17 electrons with spin and two valleys in a two-dimensional parabolic dot

N = 17 electrons with spin and two valleys have H = Σ½(pᵢ² + rᵢ²) + ΣV(rᵢⱼ) on ℝ², in oscillator units, with V = 0.25/r for each of 136 pair distances r. E is the ground-state energy.

Bounds are rounded outwards (lower ones down, upper ones up), and the constants in the Onsager bound in the safe direction. Gaps come from the printed numbers.

Filling shells gives 4 × 1 + 8 × 2 + 5 × 3 = 35 for V = 0, of which 34 is internal. Keeping fractions x of the internal kinetic energy and y of the trap leaves 34√(xy).

Tangent: convexity in r² gives 1/r ≥ 3/(2 × 2.3) − r²/(2 × 2.3³). Over 136 pairs that uses 17 × 0.25/2.3³ = 0.34931 of the trap, so E ≥ 1 + 34√0.65069 + 51/2.3, at least 50.60.

Pairs: give them 0.15 of the kinetic energy and 0.48 of the trap, as 0.3p²/17 + 0.48r²/34 + 0.25/r each. Its levels are certified to be at least 0.2083 if even and 0.2127 if odd, and the Young diagram [4⁴,1] allows the most even pairs, (136 − 4)/2 = 66. So E ≥ 1 + 34√(0.85 × 0.52) + 66 × 0.2083 + 70 × 0.2127 ≥ 52.24. Giving them everything, as Hall and Post do, yields 49.13.

Onsager: centre a countercharge 17 on the centre of mass, ρ = 0, with surface density ∝ √(3² − ρ²). In the plane its potential is at least 12.75π(1 − ρ²/18)/3, and its self-energy is 86.7π/3. Spreading each electron on a sphere of radius 3/√51 costs at most √51/3. As field energy is positive, ΣV + 0.37089 × ½Σρᵢ² ≥ 0.25 × (136.188 − 40.469) up to rounding, so E ≥ 1 + 34√0.62911 + 23.929, at least 51.89.

From above, average the C(12, 5) determinants of least quanta at internal frequency Ω. By relative quanta q, with 1/r in units of √(πΩ/2):
q | pairs | ⟨1/r⟩ | product
0 | 879/22 | 1 | 39.955
1 | 630/11 | 1/2 | 28.636
2 | 981/44 | 1/2 | 11.148
3 | 325/22 | 3/8 | 5.540
4 | 75/44 | 3/8 | 0.639
The sum is 85.918, so the energy is 1 + 17(Ω + 1/Ω) + 26.921√Ω, and Ω = 0.72 gives E ≤ 59.70.

Relative to the shift 59.70 − 35, the gaps are 37% for the tangent, 30% for pairs and 32% for Onsager, so 52.24 ≤ E ≤ 59.70.

For other N:
N | free | tangent point | tangent bound | radius | Onsager | Ω | upper
8 | 12 | 1.95 | 15.78 | 2.65 | 15.34 | 0.77 | 18.15
16 | 32 | 2.25 | 45.97 | 2.95 | 46.93 | 0.72 | 54.15
18 | 38 | 2.35 | 55.31 | 3.05 | 56.98 | 0.72 | 65.39
34 | 96 | 2.75 | 150.55 | 3.5 | 162.55 | 0.67 | 181.52